Is there a gap in a qubit chain with the moves 010 ↔ 100 and 011 ↔ 101 ↔ 110?

Each site of an infinite chain has the states |0⟩, |1⟩, and H = Σhᵢ, where hᵢ acts on 3 consecutive sites as 2P₁ + P₂, with orthogonal projectors on
P₁: |010⟩ − |100⟩
P₂: |011⟩ − 2|101⟩ + 2|110⟩
Bound Δ, the infimum of the positive spectrum over all finite defects and domain walls between zero-energy states.

Lower bounds on the levels εₘ are rounded down.

The moves conserve the count N(1). Up to period 3, the repeating patterns on which no term acts are 0 and 1.

On 4 sites, h₁+h₂ splits the strings on which it acts into connected classes:
0010 0100 1000: [[1,−1,0], [−1,2,−1], [0,−1,1]], eigenvalues 0, 1, 3
0011 0101 0110 1001 1010 1100: [[1,−2,2,0,0,0], [−2,13,−4,−9,0,0], [2,−4,5,0,−2,2], [0,−9,0,9,0,0], [0,0,−2,0,13,−13], [0,0,2,0,−13,13]]/9, characteristic polynomial x²(81x⁴ − 486x³ + 869x² − 416x + 12), eigenvalues 0 (×2), 0.0308, 0.703, 2.33, 2.94
0111 1011 1101 1110: [[1,−2,2,0], [−2,5,−6,2], [2,−6,8,−4], [0,2,−4,4]]/9, eigenvalues 0 (×2), 1/3, 5/3

On 5 sites, h₁+h₂+h₃ has these classes:
00010 00100 01000 10000: [[1,−1,0,0], [−1,2,−1,0], [0,−1,2,−1], [0,0,−1,1]], characteristic polynomial x(x − 2)(x² − 4x + 2), eigenvalues 0, 2 − √2, 2, 2 + √2
the 10 strings connected to 00011: eigenvalues 0, 0.0146, 0.0267, 0.394, 0.525, …
the 10 strings connected to 00111: eigenvalues 0, 0.0162, 0.0230, 0.197, 0.314, …
01111 10111 11011 11101 11110: [[1,−2,2,0,0], [−2,5,−6,2,0], [2,−6,9,−6,2], [0,2,−6,8,−4], [0,0,2,−4,4]]/9, characteristic polynomial x²(9x − 7)(9x² − 20x + 3), eigenvalues 0 (×2), (10 − √73)/9, 7/9, (10 + √73)/9

Lower bounds. Let εₘ be the least nonzero level of m consecutive terms with open ends. Terms more than 2 apart commute, so their products are ≥ 0, and ‖h‖ ≤ 2. Squaring the block and adding its translates, as Knabe did, then gives Δ ≥ (mεₘ − 2² × 2)/(m − 2), which no length below makes positive. A semidefinite program also looks for a γ for which H² − γH splits into positive m-term pieces and positive distant products, so Δ ≥ γ.
m | largest matrix | εₘ ≥ | in the class of | unknowns in the program | γ | seconds
3 | 10 | 0.0146 | 00011 | 16 | fails (≈ −1.5) | 0.01
4 | 20 | 0.00153 | 000111 | 102 | fails (≈ −0.24) | 0.02
5 | 35 | 0.00173 | 0001111 | 440 | fails (≈ −0.011) | 0.08
6 | 70 | 0.00180 | 00011111 | – | not run | 0.01
7 | 126 | 0.00185 | 000111111 | – | not run | 0.03
8 | 252 | 0.00185 | 0001111111 | – | not run | 0.09

Upper bounds. H maps a finite defect in such patterns only to other shapes and positions of it, and any positive level among these is at least Δ (z is the Bloch phase per step, tried at ±1). A search of hundreds of defects for low levels gave these examples:
- …111 0 111… only hops, in steps of 1. On it 9H = 9 − 6z − 6z⁻¹ + 2z² + 2z⁻². At z = 1 this is 1/9.
- …000 1 000… only hops, in steps of 1. On it H = 2 − z − z⁻¹. Its rank is 0 at z = 1 but 1 at z = −1. So a band rises continuously from zero, as about 1.0 times the squared change in wave number.

Hence Δ = 0, and no block of any length could give a positive bound.